Searching for the best lower bound from a fixed number of operators: 6 electrons in 5 orbitals of ZnF⁺ at 1.95 Å

ZnF⁺, with its nuclei 1.95 Å apart along z. We keep 6 electrons in 5 atom-centred combinations of RHF/def2-SVP orbitals, and freeze the other 32. They are 1 = sp(Zn→F), 2 = sp(F→Zn), 3 = px(F), 4 = py(F), 5 = py(Zn).

Let a_p and b_p remove an up and a down electron from orbital p, and E_pq = a_p†a_q + b_p†b_q. Then H = Σ h_pq E_pq + ½ Σ (pq|rs) (E_pq E_rs − δ_qr E_ps) is defined by these rounded integrals, with h_pq = h_qp and (pq|rs) = (qp|rs) = (rs|pq). Any others are set to zero. That can drop small repulsion integrals, apart from their mean field, which we add to h. With that and the rounding, this H is only a model of the active space. Energies are in millihartree.
h11 = −2257, h22 = −4962, h33 = −4517, h44 = −4571, h55 = −1619, h12 = −168, h45 = 56
(11|11) = 395, (11|22) = 383, (11|33) = 339, (11|44) = 338, (11|55) = 331, (22|22) = 1051, (22|33) = 827, (22|44) = 840, (22|55) = 264, (33|33) = 871, (33|44) = 798, (33|55) = 240, (44|44) = 901, (44|55) = 243, (55|55) = 363
(12|12) = 12, (13|13) = 10, (14|14) = 7, (15|15) = 62, (23|23) = 75, (24|24) = 77, (34|34) = 44, (45|45) = 3
(11|12) = 21, (11|45) = 4, (22|12) = −13, (22|45) = −22, (33|12) = −17, (33|45) = −23, (44|12) = −18, (44|45) = −28, (55|12) = 10
(12|45) = 4, (13|23) = 6, (14|15) = 10, (14|24) = 4, (15|24) = 13, (24|25) = −2, (34|35) = −2

E₀ is the lowest energy of this finite-basis H for 6 electrons with total spin 0. ⟨H⟩ is linear in the moments γ_pq = ⟨E_pq⟩ and Γ(pq|rs) = ⟨E_pq E_rs⟩ − δ_qr γ_ps, the spin-free one- and two-electron reduced density matrices (RDMs). As H is real, we can take the state to be real, with γ_pq = γ_qp and Γ(pq|rs) = Γ(rs|pq) = Γ(qp|sr). Minimizing ⟨H⟩ over all values of the moments that meet a chosen set of necessary conditions is a semidefinite program, and gives a lower bound (the variational 2-RDM method, or bootstrap).

Our operators are the excitations E_pq, the triplet excitations M_pq = √6 b_p†a_q, the singlet pairs S_pq = b_q a_p + b_p a_q, the triplet pairs T_pq = √6 a_q a_p, the hole pairs S† and T†, and c_p = √2 a_p and c†. The square roots only clear fractions. Averaging a state over all directions of its spin leaves γ and Γ unchanged, so we always do so, for trial states too. Then γ and Γ determine the averages of our operators' products. Normal ordering gives
⟨M_pq†M_rs⟩ = 3δ_pr γ_qs − Γ(qp|rs) − 2Γ(qs|rp)
⟨T_pq†T_rs⟩ = Γ(pr|qs) − Γ(ps|qr)
For holes, add 2δ_pq w_rs + 2δ_rs w_pq − δ_ps w_rq − δ_rq w_ps to each Γ(pq|rs), where w = δ − γ.

The N-representability conditions that we impose are:
- Sum rules, two for the number of electrons and one for the total spin: Σ γ_pp = 6, Σ_r Γ(pq|rr) = 5γ_pq and Σ_r Γ(pr|rq) = −γ_pq.
- Box bounds: 0 ≤ γ_pp ≤ 2, 0 ≤ Γ(pp|qq) ≤ 4, and any other γ is within ±1 and Γ within ±2.
- ⟨A†A⟩ ≥ 0 for each single operator A above.
- The square O†O has ⟨O†O⟩ ≥ 0 for every real combination O of the operators in a chosen basis, so that their moment matrix ⟨A†B⟩ is positive semidefinite. It has a block for each type of operator, and the constant 1 counts as type E. Complete blocks give the P (S, T), Q (S†, T†) and G (E, M) conditions.

This H is small enough to diagonalize, so we do that first. To make a trial state, we take the main kets of the exact lowest state, and optimize and round their amplitudes. This trial state, which we don't normalize, gives an upper bound. In its kets, pq creates the singlet pair a_p†b_q† + a_q†b_p†, and pp creates a_p†b_p†.
ψ = 200|22 33 44⟩ + 117|12 33 44⟩ + 37|11 33 44⟩ + 36|22 33 45⟩ + 11|12 33 45⟩ − 4|11 22 33⟩ − 3|11 22 44⟩ + 2|15 24 33⟩ + |11 33 45⟩
Its energy is U ≈ −16132.000, and its correlation energy, counted from the determinant of its most occupied natural orbitals, is 17.4. The orbitals hold 0.43, 1.57, 2.00, 1.96 and 0.04 electrons. By the gap we mean U minus the lower bound, and by a gain or loss a rise or fall of the lower bound. We also solve with complete blocks beforehand, and use that bound and E₀ to judge our progress and decide when to stop.

We start with the operators that act only within orbitals {1, 2}, {3} or {4, 5}:
Complete blocks: c, c†
Block E: 1, E11, E12, E21, E22, E33, E44, E45, E54, E55
Block M: M11, M12, M21, M22, M33, M44, M45, M54, M55
Block S: S11, S12, S22, S33, S44, S45, S55
Block S†: S11†, S12†, S22†, S33†, S44†, S45†, S55†
Block T: T12, T45
Block T†: T12†, T45†
The bound is then −16135.57.

We may add 8 operators, and want the smallest gap. We first choose them greedily. At each step we look for single operators or small groups that would rule out the current minimizer, and shortlist them, mainly by cheap estimates that use ψ. We try each candidate by solving again, and keep the one that raises the bound most per operator. Those that we show or work through are picked afterwards: the winner, and a sample that favours large gains and violations. Choices are made before rounding, and ties or very near ties are broken arbitrarily. Gains, losses and computed bounds follow from the rounded gaps, so a very small gain or loss shows as zero. Moments, matrix entries, weights and other diagnostics are each rounded from unrounded values, so they can disagree in the last digits, or show as zero when small. Numbers are computed in floating point unless they are called proved. Proved bounds are rounded outwards, and the windows between them come from the printed numbers, as do percentages. By the minimizer we mean the optimal moments, taken near their analytic centre if they aren't unique.

The dual solution is a certificate: it writes ⟨H⟩ as the bound plus nonnegative terms, such as weighted squares. A term's slack is its value in ψ, so the slacks add up to the gap and show where the bound, or ψ, falls short. In a tight certificate, an operator's square can therefore have a large weight only if the operator nearly annihilates ψ. A certificate's split into squares isn't unique, so squares that we quote in different places can come from different splits. If a square averages to −v at the minimizer, forcing it up to zero should raise the bound by about kv²/2, where k is its stiffness. A new operator often gains more than that, since it allows other squares too. One extra solve gives the stiffness of every square: 1/k = gᵀ(∇²Φ)⁻¹g, where g is the gradient of that average with respect to the independent moments, and Φ = −μ Σ log det is the interior-point solver's barrier, summed over the blocks and scalar inequalities, at the central path's point with μ = gap/200.

Step 1. The gap is 3.57. We try 22 candidates, and show 12.
Terms with most slack, taking at most one from each block: the square of E55 − 0.59 E22 + 0.28 E21 + 0.9 + … with weight 100 has 1.3; the square of M25 with weight 46 has 0.31.
(a) The minimizer has Γ(22|55) = 0.11 (0.08 in ψ) and Γ(12|55) = 0.048 (0.021 in ψ; coefficient 20 in ⟨H⟩, counting every term with this moment). For A = M25 and B = M15,
⟨A†A⟩ = 3γ55 − 2Γ(22|55) − Γ(25|52) = 0
⟨A†B⟩ = −2Γ(12|55) − Γ(15|52) = −0.065, ⟨B†B⟩ = 3γ55 − 2Γ(11|55) − Γ(15|51) = 0.17
So O = A + 0.3B has ⟨O†O⟩ = −0.024, against 0.0007 in ψ.
Adding M15 and M25 would give the enlarged matrix the lowest eigenvalue −0.022, whose eigenvector's square has stiffness 6700, which suggests a gain of 1.6. They gain 2.47, though neither helps alone.
(b) The minimizer has Γ(22|44) = 3.038 (3.070 in ψ) and γ45 = 0.31 (0.27 in ψ; coefficient 112 in ⟨H⟩). For A = T24† and B = T25†,
⟨A†A⟩ = 6 − 3γ22 − 3γ44 + Γ(22|44) − Γ(24|42) = 0
⟨A†B⟩ = −3γ45 + Γ(22|45) − Γ(24|52) = −0.16, ⟨B†B⟩ = 6 − 3γ22 − 3γ55 + Γ(22|55) − Γ(25|52) = 1.27
So O = A + 0.1B has ⟨O†O⟩ = −0.019, against 0.0007 in ψ.
Adding T24† and T25† would give eigenvalue −0.019 and stiffness 19000, so we expect 3.4. They gain 2.00, though neither helps alone.
(c) The minimizer has Γ(22|44) = 3.038 (3.070 in ψ) and Γ(12|44) = 1.532 (1.566 in ψ; coefficient −36 in ⟨H⟩). For A = T24† and B = T14†,
⟨A†A⟩ = 6 − 3γ22 − 3γ44 + Γ(22|44) − Γ(24|42) = 0
⟨A†B⟩ = −3γ12 + Γ(12|44) − Γ(14|42) = −0.080, ⟨B†B⟩ = 6 − 3γ11 − 3γ44 + Γ(11|44) − Γ(14|41) = 0.17
So O = A + 0.4B has ⟨O†O⟩ = −0.037, against 0.0015 in ψ.
Adding T14† and T24† would give eigenvalue −0.031 and stiffness 5500, so we expect 2.6. They gain 2.27, though neither helps alone.
Gains from other candidates: E41 and E42 → 0.84; E41 and E51 → 0.62; M41 and M42 → 1.74; M41 and M51 → 0.94; S14† and S24† → 1.15; T14 and T15 → 1.99; T15, T24 and T25 → 2.35; T15 and T25 → 2.28; T14†, T15† and T24† → 2.34.
We keep M15 and M25. Since M15 takes an electron from the nearly empty py(Zn), it nearly annihilates ψ, and its square averages to only 0.12 there. The new certificate has M15 in the square of M25 + 0.21 M15, with weight 169.

Step 2. The gap is 1.100. We try 22 candidates.
Slack in each block or other part of the certificate, leaving out any that rounds to zero: single operators 0.04, E 0.13, M 0.59, S 0.14, S† 0.17, T† 0.03.
Terms with most slack: the square of M22 − 0.67 M55 + 0.5 M11 + 0.26 M12 + … with weight 57 has 0.45; the square of S45† + 0.67 S12† + 0.66 S44† + 0.42 S11† + … with weight 11 has 0.15.
As a check, we then solve for each operator not yet in block M, with these gains: M13 → 0.000; M14 → 0.091; M23 → 0.000; M24 → 0.001; M31 → 0.000; M32 → 0.000; M34 → 0.000; M35 → 0.000; M41 → 0.004; M42 → 0.190; M43 → 0.000; M51 → 0.177; M52 → 0.160; M53 → 0.000.
The best of these is also the best of our candidates. We keep M42, which moves an electron from sp(F→Zn) to py(F) and flips its spin. Since M42 puts an electron into the nearly full py(F), it nearly annihilates ψ, and its square averages to only 0.12 there. The new certificate has M42 in the square of M25 + 0.22 M15 + 0.04 M42, with weight 166.

Step 3. The gap is 0.910. We try 22 candidates, and show 6.
The minimizer has γ45 = 0.282 (0.267 in ψ; coefficient 112 in ⟨H⟩). For A = T24† and B = T25†,
⟨A†A⟩ = 6 − 3γ22 − 3γ44 + Γ(22|44) − Γ(24|42) = 0.0076
⟨A†B⟩ = −3γ45 + Γ(22|45) − Γ(24|52) = −0.131, ⟨B†B⟩ = 6 − 3γ22 − 3γ55 + Γ(22|55) − Γ(25|52) = 1.27
So O = A + 0.1B has ⟨O†O⟩ = −0.0059, against 0.00072 in ψ.
Adding T24† and T25† would give eigenvalue −0.0059 and stiffness 10000, so we expect 0.17. They gain 0.194, though neither helps alone.
Other candidates:
add | lowest eigenvector of the enlarged matrix | eigenvalue −v | eigenvector's square in ψ | k | kv²/2 | gain
E15, E25 | 0.9 E25 + 0.4 E15 | −0.0059 | 0.00020 | 23000 | 0.40 | 0.269
E24, E25 | E25 − 0.1 E24 | −0.0051 | 0.00072 | 31000 | 0.40 | 0.269
M41 | 0.7 M41 − 0.6 M25 − 0.2 M15 − 0.2 M42 | −0.0055 | 0.00027 | 1400 | 0.021 | 0.088
M51 | 0.8 M25 − 0.5 M42 + 0.2 M15 − 0.2 M51 | −0.0011 | 0.0018 | 4000 | 0.002 | 0.005
S24, S25 | S25 − 0.2 S24 | −0.0022 | 0.0026 | 69000 | 0.17 | 0.128
We keep E15 and E25. The operator E15 + 2 E25 puts an electron into the bonding combination of sp(Zn→F) and sp(F→Zn), φ1 + 2φ2 (where φ_p is orbital p), which already holds 1.98 electrons. So its square averages to only 0.0035 in ψ, against 0.037 for E15 alone. The new certificate has E15 in the square of E25 + 0.43 E15, with weight 62.

With 5 operators added, the bound is −16132.641 and the gap is 0.641. We stop here, because the gap is already small enough. From now on we allow only 5 operators, instead of 8.

Later choices can make earlier ones redundant, so we next try swaps. We take out each of the added operators in turn, try up to 20 likely others in its place, and list the best of them. For up to seven rounds we make the best swap, unless it gains very little. After the first round, a table may show only the best swap and a random sample of the others.

Swap 1. The gap is 0.641.
Terms with most slack: the square of E45 + 0.83 E55 + 0.49 E21 − 0.73 + … with weight 130 has 0.11; the square of M22 + 0.89 M11 − 0.71 M55 − 0.64 M44 + … with weight 28 has 0.10.
take out | gap without it | put in | gap then
E15 | 0.910 | E24 | 0.641
E25 | 0.910 | M41 | 0.822
M15 | 2.303 | M24 | 0.781
M25 | 2.303 | M41 | 0.672
M42 | 0.787 | M51 | 0.645
These swaps would gain very little, if anything, so we stop.

A greedy search favours the blocks that it has already opened. So for each block that lacks more than 5 operators at the start, we also try filling it first, and using the others only once it stops gaining. In both stages we undo any last steps that gain little per operator. These are the operators picked, with the gap after each:
Block E first: E15 and E25 → 2.303; E14 → 2.188; E41 and E51 → 1.976.
Block M first: M15 and M25 → 1.100; M42 → 0.910; M41 → 0.822; M14 → 0.752.
Block S first: S15 and S25 → 2.439; S24 → 2.158; E15 and E25 → 0.535.
Block S† first: S14† and S24† → 2.422; S15† → 2.169; S25† → 2.136.
Block T first: T15 and T25 → 1.286; T24 → 1.215; T14 → 1.187.
Block T† first: T14† and T24† → 1.295; T15† → 1.229; T25† → 1.197.
We also try a beam search, with a tighter shortlist. It extends each basis by only its most promising candidates, and keeps the best four such bases of each size, counting those with equal gaps as one. It picks these, with the gap after each: M15 and M25 → 1.100; M42 → 0.910; E24 and E25 → 0.641.

We can also work downwards, by completing blocks and then repeatedly dropping the new operators that the certificate needs least, until few enough are left:
blocks completed | new operators | gap with them all | left after pruning | gap
M | 16 | 0.580 | M14, M15, M25, M41, M51 | 0.694
all | 64 | 0.164 | E41, E42, M24, M41, M42 | 0.658
We also try completing block E, block S, block S†, block T or block T†, but even that doesn't beat the greedy choice, so we don't prune them.

The best choice that we kept is E15, E25, S15, S24 and S25, with a gap of 0.535 against the greedy 0.641. It has 2 operators in common with the greedy choice.

Completing every block, which gives all of P, Q and G, would leave a gap of 0.164. Adding the T1 and T2 conditions as well, ⟨O†O + OO†⟩ ≥ 0 for every cubic O, would leave 0.111.

The sum-of-squares certificate for the conditions that we chose, rounded to rational numbers and verified in exact arithmetic, proves E₀ ≥ −16132.535. These are some of its main squares:
weight | operator | slack
198 | E21 − 0.69 E22 + 0.62 E55 + 0.46 E11 + … | 0.04
118 | S11 − 0.54 S12 + 0.13 S22 + … | 0.03
89 | M22 + 0.82 M11 + 0.65 M55 + 0.54 M44 + … | 0.02
52 | M44 + 0.86 M55 + 0.44 M21 + 0.21 M11 + … | 0.06
22 | E55 + 0.93 E44 − 0.55 E22 − 0.75 + … | 0.05
9.1 | S45† + 0.83 S12† + 0.48 S11† + 0.15 S55† | 0.14
The operator E21 − 0.5 E22 takes an electron from the antibonding combination of sp(Zn→F) and sp(F→Zn), φ1 − 0.5φ2, which holds only 0.02 electrons. So its square averages to only 0.037 in ψ, against 0.81 for E21 alone.

With the trial state, we have proved −16132.535 ≤ E₀ ≤ −16131.999, a window of 0.536, or 3.1% of ψ's correlation energy. Our earlier diagonalization gave E₀ ≈ −16132.111, so the lower bound is off by 0.424 and the upper by 0.112.